Two-electron density-matrix bounds for SNO⁺ with N–O at 1.9 Å, (12e, 10o)

The model geometry is linear, with these bond lengths in Å: N–O 1.13; N–S 1.49. From there N–O is set to 1.9 Å, the pieces moving rigidly. H is the Coulomb Hamiltonian of 12 electrons in the 10 natural orbitals of a ¹A₁ CASSCF/def2-SVP solution, with 9 inner orbitals (7 a₁, 1 b₁, 1 b₂) kept full. This finite model is defined by its integrals in double precision, and its lower bounds say nothing about the continuum.

Orbitals (C2v labels; main atomic weights):
1 (a₁): σ(N–S); N 2s 53%, S 3p 36%
2 (b₁), 3 (b₂): π(N–S); S 3p 51%, N 2p 47%
4 (b₁), 5 (b₂): O 2pπ
6 (a₁): σ(N–O, N–S); N 2p 51%, N 2s 21%
7 (a₁): σ*(N–O); O 2p 81%, N 2s 9%
8 (b₁), 9 (b₂): π*(N–S); N 2p 49%, S 3p 42%
10 (a₁): σ*(N–S); S 3p 46%, N 2p 27%

The determinant Φ with occupations |2222220000⟩ lies at −525.9300 hartree. E is H's lowest singlet eigenvalue, in millihartree (mEh) from there, and −E will be called the correlation energy. How closely does each positivity condition bound E, and what does it forbid?

Energy bounds are rounded outwards (lower ones down, upper ones up). The gaps and percentages that follow come from the printed numbers, and are rounded down where marked ≥.

⟨H⟩ is linear in the one- and two-electron density matrices (the moments), so its minimum under conditions that every state obeys is a lower bound, here certified in interval arithmetic. The minimizing moments are called the optimum. With annihilators a, occupations n = a†a and their total N, ⟨B†B⟩ ≥ 0 for any linear combination B of monomials aa (D), a†a† (Q) or a†a (G). For aaa (T1) or a†aa (T2), the three-electron terms cancel in ⟨B†B + BB†⟩ ≥ 0. The moments are spin-invariant, and obey the sum rules ⟨X(N − 12)⟩ = ⟨XS_z⟩ = 0 for X = 1 or a†a. So the 12 electrons form 21 singlet and 45 triplet pairs, and the 8 holes 10 and 18. The 755 distinct moments fill blocks of these sizes.
operators | A₁ | A₂ | B₁ | B₂
D, Q, spin 0 | 22 | 9 | 12 | 12
D, Q, spin 1 | 12 | 9 | 12 | 12
G, spin 0 | 34 | 18 | 24 | 24
G, spin 1 | 34 | 18 | 24 | 24
T1, spin 1/2 | 92 | 72 | 83 | 83
T1, spin 3/2 | 28 | 36 | 28 | 28
T2, spin 1/2 | 280 | 216 | 252 | 252
T2, spin 3/2 | 120 | 108 | 111 | 111

H couples Φ by V = 138 mEh to a function with occupations |2222111010⟩ that lies Δ = 485 above it, so those two alone reach about Δ/2 − √(V² + Δ²/4) = −37. Full CI (3,588 ¹A₁ functions) gives a state Ψ with the leading weights |2222220000⟩ 0.728, |2222111010⟩ 0.036, |2221211100⟩ 0.036, |2222022000⟩ 0.022, |2220222000⟩ 0.022, |2112220110⟩ 0.019 and occupations 1.978, 1.912, 1.912, 1.863, 1.863, 1.857, 0.231, 0.178, 0.178, 0.030. Another singlet lies only about 47 mEh higher, so an optimum may resemble a mixture of states more than Ψ. Ψ proves E ≤ −250.89 and is numerically exact, so a lower bound's gap to that is its own slack. Among cheaper upper bounds, CISD (97 functions) gives −201, CISDT (473 functions) gives −217 and CISDTQ (1,435 functions) gives −245.1.

In the ladder, Pauli caps each spin orbital at one electron. An eigenvalue is the least value of a condition's mean square over B with coefficients of norm 1, and the last column has those below −10⁻⁵ of the next two conditions, at each optimum.
conditions | E ≥ | gap | gap over −E | seconds | eigenvalues
D | −14114 | 13863.11 | 5526% | 0.3 | Q −5.0, G −30
D+Pauli | −10848 | 10597.11 | 4224% | 0.5 | Q −1.0, G −10
DQ | −2594 | 2343.11 | 934% | 0.5 | G −2.5, T1 −0.50
DG | −388.1 | 137.21 | 55% | 0.5 | Q −0.30, T1 −0.29
DQG | −314.7 | 63.81 | 25% | 0.5 | T1 −0.035, T2 −0.056
DQG+T1 | −296.3 | 45.41 | 18% | 1.3 | T2 −0.035
DQG+T2 | −266.12 | 15.23 | 6.1% | 8.2 | T1 −0.0098
DQG+T1+T2 | −264.66 | 13.77 | 5.5% | 8.9 | –

D alone lets orbital 1 [σ(N–S)] hold 5.20 electrons, and Pauli closes 24% of the D gap.

The D+Pauli optimum violates Q, for example on orbitals 4, 5 [O 2pπ]. For B = a†₄↑a†₅↓, B†B = (1−n₄↑)(1−n₅↓) = 1 − n₄↑ − n₅↓ + n₄↑n₅↓ has the mean 0.008 in Ψ, but −0.849 in that optimum. In all, Q closes 78% of the D+Pauli gap. Imposing this inequality alone gives E ≥ −10473, or 4.5% of the gain from Q. All of Q on these 2 orbitals gives E ≥ −9865, or 12% of that gain.

The DQ optimum violates G, for example on orbitals 4, 5 [O 2pπ] and 8, 9 [π*(N–S)]. Take B₁ = a†₉↓a₅↓ and B₂ = a†₈↑a₄↑.
rounded mean of | Ψ | DQ
B₁†B₁ = n₅↓(1−n₉↓) = n₅↓ − n₅↓n₉↓ | 0.885 | −0.299
B₂†B₂ = n₄↑(1−n₈↑) = n₄↑ − n₄↑n₈↑ | 0.885 | −0.299
B₁†B₂ = a†₅↓a₉↓a†₈↑a₄↑ = −a†₅↓a†₈↑a₉↓a₄↑ | −0.030 | 0.797
The last column's −0.299 for B₁ is already impossible, and the cross term makes it worse. For B = B₁ − B₂, ⟨B†B⟩ = −0.299 − 0.299 − 2×0.797 = −2.192, against 1.830 in Ψ. In all, G closes 97% of the DQ gap. Imposing this 2×2 block alone gives E ≥ −2590, or 0.2% of the gain from G. All of G on these 4 orbitals gives E ≥ −2546, or 2.1% of that gain.

The DG optimum violates Q, for example on orbitals 4, 5 [O 2pπ]. Take B₁ = a†₄↑a†₄↓ and B₂ = a†₅↑a†₅↓.
rounded mean of | Ψ | DG
B₁†B₁ = (1−n₄↑)(1−n₄↓) = 1 − n₄↑ − n₄↓ + n₄↑n₄↓ | 0.033 | −0.038
B₂†B₂ = (1−n₅↑)(1−n₅↓) = 1 − n₅↑ − n₅↓ + n₅↑n₅↓ | 0.033 | −0.038
B₁†B₂ = a₄↓a₄↑a†₅↑a†₅↓ = a†₅↑a†₅↓a₄↓a₄↑ | 0.024 | −0.143
The last column's −0.038 for B₁ is already impossible, and the cross term makes it worse. For B = B₁ + B₂, ⟨B†B⟩ = −0.038 − 0.038 − 2×0.143 = −0.362, against 0.114 in Ψ. In all, Q closes 53% of the DG gap. Imposing this 2×2 block alone gives E ≥ −384.3, or 5.2% of the gain from Q. All of Q on these 2 orbitals gives E ≥ −384.3, or 5.2% of that gain.

The DQG optimum violates T1, for example on orbitals 2 [π(N–S)], 4 [O 2pπ] and 8 [π*(N–S)]. Take B₁ = a₈↑a₄↓a₂↑ and B₂ = a₈↓a₈↑a₂↑ (braces are anticommutators).
rounded mean of | Ψ | DQG
{B₁†, B₁} = n₂↑n₄↓n₈↑ + (1−n₂↑)(1−n₄↓)(1−n₈↑) = 1 − n₂↑ − n₄↓ − n₈↑ + n₂↑n₄↓ + n₂↑n₈↑ + n₄↓n₈↑ | 0.038 | 0.067
{B₂†, B₂} = n₂↑n₈↑n₈↓ + (1−n₂↑)(1−n₈↑)(1−n₈↓) | 0.013 | −0.001
{B₁†, B₂} = −[n₂↑n₈↑ − (1−n₂↑)(1−n₈↑)]a†₄↓a₈↓ = (1 − n₂↑ − n₈↑)a†₄↓a₈↓ | −0.013 | −0.034
The last column's −0.001 for B₂ is already impossible, and the cross term makes it worse. For B = B₁ + 2B₂, ⟨B†B + BB†⟩ = 0.067 − 4×0.001 − 4×0.034 = −0.073, against 0.038 in Ψ. In all, T1 closes 29% of the DQG gap. Imposing this 2×2 block alone gives E ≥ −314.4, or 1.6% of the gain from T1. All of T1 on these 3 orbitals gives E ≥ −313.9, or 4.3% of that gain.

The DQG optimum violates T2, for example on orbitals 3 [π(N–S)], 4, 5 [O 2pπ] and 8, 9 [π*(N–S)]. Take B₁ = a†₈↓a₅↑a₃↑ and B₂ = a†₄↓a₉↑a₃↑.
rounded mean of | Ψ | DQG
{B₁†, B₁} = n₃↑n₅↑(1−n₈↓) + (1−n₃↑)(1−n₅↑)n₈↓ = n₈↓ + n₃↑n₅↑ − n₃↑n₈↓ − n₅↑n₈↓ | 0.824 | 0.725
{B₂†, B₂} = n₃↑(1−n₄↓)n₉↑ + (1−n₃↑)n₄↓(1−n₉↑) | 0.011 | −0.002
{B₁†, B₂} = −[n₃↑ + (1−n₃↑)]a†₄↓a†₅↑a₉↑a₈↓ = −a†₄↓a†₅↑a₉↑a₈↓ | −0.048 | −0.081
The last column's −0.002 for B₂ is already impossible, and the cross term makes it worse. For B = B₁ + 6B₂, ⟨B†B + BB†⟩ = 0.725 − 36×0.002 − 12×0.081 = −0.319, against 0.644 in Ψ. In all, T2 closes 76% of the DQG gap. Imposing this 2×2 block alone gains next to nothing. All of T2 on these 5 orbitals gives E ≥ −313.6, or 2.3% of the gain from T2.

The DQG+T1 optimum violates T2, for example on orbitals 3 [π(N–S)], 4 [O 2pπ], 7 [σ*(N–O)] and 8 [π*(N–S)]. Take B₁ = a†₇↓a₇↑a₄↑, B₂ = a†₃↓a₄↑a₃↑ and B₃ = a†₈↓a₈↑a₄↑.
rounded mean of | Ψ | DQG+T1
{B₁†, B₁} = n₄↑n₇↑(1−n₇↓) + (1−n₄↑)(1−n₇↑)n₇↓ = n₇↓ + n₄↑n₇↑ − n₄↑n₇↓ − n₇↑n₇↓ | 0.0568 | 0.0826
{B₂†, B₂} = n₃↑(1−n₃↓)n₄↑ + (1−n₃↑)n₃↓(1−n₄↑) | 0.0202 | 0.0153
{B₃†, B₃} = n₄↑n₈↑(1−n₈↓) + (1−n₄↑)(1−n₈↑)n₈↓ | 0.0217 | 0.0112
{B₁†, B₂} = −[n₄↑ + (1−n₄↑)]a†₃↓a†₇↑a₇↓a₃↑ = −a†₃↓a†₇↑a₇↓a₃↑ | −0.0003 | 0.0017
{B₁†, B₃} = [n₄↑ + (1−n₄↑)]a†₇↑a†₈↓a₈↑a₇↓ = a†₇↑a†₈↓a₈↑a₇↓ | −0.0117 | −0.0288
{B₂†, B₃} = −[n₄↑ + (1−n₄↑)]a†₃↑a†₈↓a₈↑a₃↓ = −a†₃↑a†₈↓a₈↑a₃↓ | −0.0034 | −0.0141
For B = B₁ + B₂ + 2B₃, the last column gives ⟨B†B + BB†⟩ = 0.0826 + 0.0153 + 4×0.0112 + 2×0.0017 − 4×0.0288 − 4×0.0141 = −0.0255, against 0.1028 in Ψ. In all, T2 closes 70% of the DQG+T1 gap. Imposing this 3×3 block alone gains next to nothing. All of T2 on these 4 orbitals gains next to nothing.

The optima's moments, here and above, are uncertified. In this selection, n with no arrow counts both spins, and S is an orbital's spin.
rounded mean of | Ψ | DQG+T1+T2 | DQG+T1 | DQG | DQ
n₁ | 1.978 | 1.975 | 1.972 | 1.965 | 1.726
n₂, n₃ | 1.912 | 1.898 | 1.876 | 1.876 | 1.609
n₄, n₅ | 1.863 | 1.803 | 1.767 | 1.720 | 1.016
n₆ | 1.857 | 1.860 | 1.843 | 1.840 | 1.266
n₇ | 0.231 | 0.271 | 0.323 | 0.385 | 1.003
n₈, n₉ | 0.178 | 0.230 | 0.268 | 0.288 | 1.028
n₁₀ | 0.030 | 0.033 | 0.039 | 0.041 | 0.699
a†₇↑a†₇↓a₄↓a₄↑ | −0.139 | −0.143 | −0.132 | −0.123 | 0.032
a†₈↑a†₈↓a₂↓a₂↑ | −0.138 | −0.139 | −0.159 | −0.157 | −0.008
a†₇↑a†₇↓a₆↓a₆↑ | −0.073 | −0.080 | −0.139 | −0.157 | −0.085
S₆·S₇ | −0.058 | −0.052 | −0.053 | −0.038 | 0.039
S₄·S₈ | −0.045 | −0.063 | −0.073 | −0.084 | 0.524

So −264.66 ≤ E ≤ −250.89. CISD provably holds at least 201/314.7 ≥ 63.8% of the correlation energy by DQG, and 201/264.66 ≥ 75.9% by DQG+T1+T2.